A quantum dot of five unit cubes in two layers

Layer 1:
A ·
B C

Layer 2:
D ·
E ·

Layers are stacked along z, with x to the right and y up the page. Bound the lowest eigenvalue λ of the continuum −∇² in the union of A to E, with ψ = 0 on its surface. Is the seven-point finite-difference eigenvalue a bound here?

Bounds are rounded outwards (lower ones down, upper ones up). Gaps come from the printed bounds.

Enlarging the dot lowers λ, so the enclosing 2×2×2 box gives λ ≥ π²(1/4 + 1/4 + 1/4) ≥ 7.402. The ball of the same volume 5, with a radius just under 1.0608, lies lower too (Faber–Krahn), so λ ≥ π²/1.0608² ≥ 8.770. Along a wall-to-wall chord of length ℓ, the kinetic energy is at least π²/ℓ² per unit probability. Summed over the axis-parallel chords through a point, 1/ℓ² is 1/4 + 1/4 + 1/4 = 3/4 in B; 1/4 + 1/4 + 1 = 3/2 in A, D and E; 1/4 + 1 + 1 = 9/4 in C. So λ ≥ 3π²/4 ≥ 7.402.

A plane section, which costs at least its own lowest level (certified separately), can replace two of the chords. Each cube then pays for its section and for the chord normal to it.

normal | sections and their lower bounds | a cheapest cube | λ ≥
x | ABDE 4.93; C 19.73 | B: 4.93 + π²/4 | 7.39
y | BCE 9.58; AD 12.33 | B: 9.58 + π²/4 | 12.04
z | ABC 9.58; DE 12.33 | A: 9.58 + π²/4 | 12.04

The inscribed 1×2×2 box ABDE gives λ ≤ 3π²/2 ≤ 14.81. A better trial state mixes the normalized ground states of two boxes, each extended by zero: u₁ on ABDE (1×2×2, level 14.81) and u₂ on BC (2×1×1, level 22.21). Where they overlap, (∫uᵢuⱼ, ∫∇uᵢ·∇uⱼ) is (0.216, 1.61) for u₁u₂. These are rounded to the safe side, and ψ = 5u₁ + u₂ has ∫ψ² ≥ 28.16 and ∫|∇ψ|² ≤ 408.56, so λ ≤ 14.51.

Hersch's method gives each shared face its own number p, and adds p∫ψ² over that face to the energy on one side and −p∫ψ² on the other, which changes nothing in total. Each cube then separates into intervals with these Robin coefficients at their ends (∞ at walls), and λ is at least the lowest cube's level. The table gives each interval's two coefficients and its ground state, with rounded constants and coordinates measured within the cube, and adds up the exact levels, each rounded down.

cube | x ends: ground state | y | z | level ≥
A | (∞, ∞): sin(πx) | (−0.8, ∞): sin(0.759(1−y)) | (∞, 0.3): sin(1.74z) | 9.86 + 0.57 + 3.03 = 13.46
B | (∞, 2.5): sin(2.38x) | (∞, 0.8): sin(1.96y) | (∞, 0.8): sin(1.96z) | 5.66 + 3.83 + 3.83 = 13.32
C | (−2.5, ∞): sinh(2.46(1−x)) | (∞, ∞): sin(πy) | (∞, ∞): sin(πz) | −6.08 + 9.86 + 9.86 = 13.64
D | (∞, ∞): sin(πx) | (−0.3, ∞): sin(1.35(1−y)) | (−0.3, ∞): sin(1.35(1−z)) | 9.86 + 1.82 + 1.82 = 13.50
E | (∞, ∞): sin(πx) | (∞, 0.3): sin(1.74y) | (−0.8, ∞): sin(0.759(1−z)) | 9.86 + 3.03 + 0.57 = 13.46

Hence λ ≥ 13.32, set by B, which beats the planes' 12.04. Subdividing tightens this. Each row below uses the optimal p on its grid for the lower bound, and Rayleigh–Ritz with piecewise triquadratic functions for the upper one. Graded parts grow as 1:3:5 from both ends.

parts per side | numbers p | functions | lower | upper | gap/upper | time
1 | 5 | 11 | 13.44 | 14.37 | 6.5% | 9 ms
2 equal | 80 | 183 | 13.63 | 14.19 | 3.9% | 20 ms
4 equal | 800 | 1967 | 13.85 | 14.09 | 1.7% | 0.1 s
4 graded | 800 | 1967 | 13.91 | 14.08 | 1.2% | 0.2 s
6 graded | 2880 | 7271 | 13.982 | 14.062 | 0.57% | 0.9 s

On a box, the seven-point Laplacian always underestimates λ. On this region it gives, in floating point:

spacing | inner points | eigenvalue | verdict
1/2 | 11 | 12.569 | too low
1/3 | 62 | 13.518 | too low
1/4 | 183 | 13.817 | too low
1/6 | 755 | 13.998 | inside the enclosure
1/8 | 1967 | 14.047 | inside the enclosure
1/12 | 7271 | 14.070 | too high

It errs on both sides, so it is no bound of either kind.